Building a superpotential for a Song–Lin-type potential for charmonium, one function at a time

In the continuum in three dimensions, H = −0.625∇² + V(r), in GeV and GeV⁻¹, for two quarks of mass 1.6, with V(r) = −0.9/√r + 0.5√r. Bound the lowest level E with ℓ = 2 and with ℓ = 4 by factorizing H. Errors are relative to the kinetic energy.

Bounds are rounded outwards (lower ones down, upper ones up). Errors come from the printed numbers, unless stated otherwise.

For ℓ = 2 and any φ(r), let A = d/dr − 3/r + φ. On reduced radial functions H = 0.625A†A + L, where L = V + 0.625(φ′ + 6φ/r − φ²), so E ≥ inf L (Barta), as A†A ≥ 0. If the solution of Au = 0 has a finite norm and energy, it gives the upper bound ⟨L⟩. Maximizing inf L is a convex problem. Of 29 candidate terms, each step adds the one that does best and can be rounded and proved in interval arithmetic, with near ties going to the shorter formula. A few of the others, picked by rank, are compared with it, using unrounded and uncertified optima. The tables give each step's bounds, L at a few radii, and the time to round and prove the lower bound. Errors are measured from the middle of the node count's interval.

1. Alone, r^(1/4) leaves an error of 7.7%. Using a constant instead would make it 2.1 times as large, and using 1/r^(1/4) instead would make it 3.2 times as large. With φ = 0.54r^(1/4), L = 2.109375/r^(3/4) − 0.9/√r + 0.31775√r ≥ 0.93, tightest at r ≈ 4.1. Here u = r³ exp(−0.432r^(5/4)).
2. Adding r/√(100 + r²) removes 93% of the error. That gain would be 99% as large with r/(4 + r²), 5.8% with 1/(5 + r) and under 1% with 1/r. With φ = 0.33r^(1/4) + 0.743r/√(100 + r²), L = 1.2890625/r^(3/4) − 0.9/√r + 0.4319375√r + 3.250625/√(100 + r²) − 0.3064875r^(5/4)/√(100 + r²) − 0.345030625r²/(100 + r²) − 0.464375r²/(100 + r²)^(3/2) ≥ 0.9565, tightest at r ≈ 3.5 and 6.9. Here u = r³ exp(−0.264r^(5/4) − 0.743√(100 + r²)).
3. Adding r/√(4 + r²) removes 84% of the error. That gain would be 94% as large with r/(1 + r²), 9.6% with 1/(2 + r) and under 1% with 1/r. With φ = 0.177r^(1/4) + 0.827r/√(100 + r²) + 0.20205r/√(4 + r²), φ′ = 0.04425/r^(3/4) + 82.7/(100 + r²)^(3/2) + 0.8082/(4 + r²)^(3/2) and L ≥ 0.95814, tightest at r ≈ 3.1 and 5.5.

A validated node count gives 0.95845456 < E < 0.95845457, with a kinetic energy near 0.370.
step | lower | error | upper | error | L(2) | L(3) | L(4.3) | L(5.8) | L(9) | time
1 | 0.93 | 7.7% | 0.9609 | 0.66% | 1.067 | 0.956 | 0.931 | 0.956 | 1.059 | 20 ms
2 | 0.9565 | 0.53% | 0.958495 | 0.011% | 0.9732 | 0.9573 | 0.9571 | 0.9570 | 0.9605 | 40 ms
3 | 0.95814 | 0.085% | 0.9584584 | 0.0010% | 0.95875 | 0.95815 | 0.95828 | 0.95818 | 0.9693 | 80 ms

Refitting without one term multiplies the final unrounded error by ∞ (r^(1/4)), 76 (r/√(100 + r²)) and 5.9 (r/√(4 + r²)). At step 3 the dual optimum (uncertified), the lowest-energy distribution that these terms can't rule out, puts probabilities 0.008, 0.448 and 0.544 at r ≈ 1.12, 3.02 and 5.57. Its ⟨r⟩ ≈ 4.39 and ⟨V⟩ ≈ 0.589 compare with the true 4.39 and 0.588.

For ℓ = 4, L = V + 0.625(φ′ + 10φ/r − φ²).

1. Alone, r^(1/4) leaves an error of 5.3%. Using a constant instead would make it 2.0 times as large, and using 1/(20 + r) instead would make it 2.9 times as large. With φ = 0.5r^(1/4), L = 3.203125/r^(3/4) − 0.9/√r + 0.34375√r ≥ 1.309, tightest at r ≈ 6.2. Here u = r⁵ exp(−0.4r^(5/4)).
2. Adding r/(400 + r²) removes 97% of the error. That gain would be 99% as large with r e^(−0.05r). With φ = 0.268r^(1/4) + 25.46r/(400 + r²), L = 1.716875/r^(3/4) − 0.9/√r + 0.45511√r + 175.0375/(400 + r²) − 8.5291r^(5/4)/(400 + r²) − 436.95725r²/(400 + r²)² ≥ 1.32995, tightest at r ≈ 5.0 and 8.2. Here u = r⁵ (400 + r²)^(−12.73) exp(−0.2144r^(5/4)).
3. Adding r e^(−0.04r²) removes 81% of the error. That gain would be 21% as large with r/(4 + r²). With φ = 0.195r^(1/4) + 32.024r/(400 + r²) + 0.01625r e^(−0.04r²), φ′ = 0.04875/r^(3/4) − 32.024(20 + r)(r − 20)/(400 + r²)² + 0.00065(25 − 2r²)e^(−0.04r²) and L ≥ 1.3305, tightest at r ≈ 5.8 and 9.2.

A validated node count gives 1.33062984 < E < 1.33062985, with a kinetic energy near 0.409.
step | lower | error | upper | error | L(3) | L(5) | L(6.5) | L(8.3) | L(10) | time
1 | 1.309 | 5.3% | 1.3328 | 0.53% | 1.481 | 1.324 | 1.310 | 1.333 | 1.372 | 10 ms
2 | 1.32995 | 0.17% | 1.3306386 | 0.0021% | 1.3440 | 1.32996 | 1.33028 | 1.32999 | 1.33184 | 50 ms
3 | 1.3305 | 0.032% | 1.3306310 | 0.00028% | 1.33080 | 1.33056 | 1.33055 | 1.33060 | 1.33072 | 90 ms

At step 3 the dual optimum (uncertified), the lowest-energy distribution that these terms can't rule out, puts probabilities 0.05, 0.66 and 0.29 at r ≈ 3.49, 5.75 and 9.23. Its ⟨r⟩ ≈ 6.65 and ⟨V⟩ ≈ 0.921 compare with the true 6.64 and 0.921.

These factorizations alone put the excitation energy between 0.37204 and 0.37250.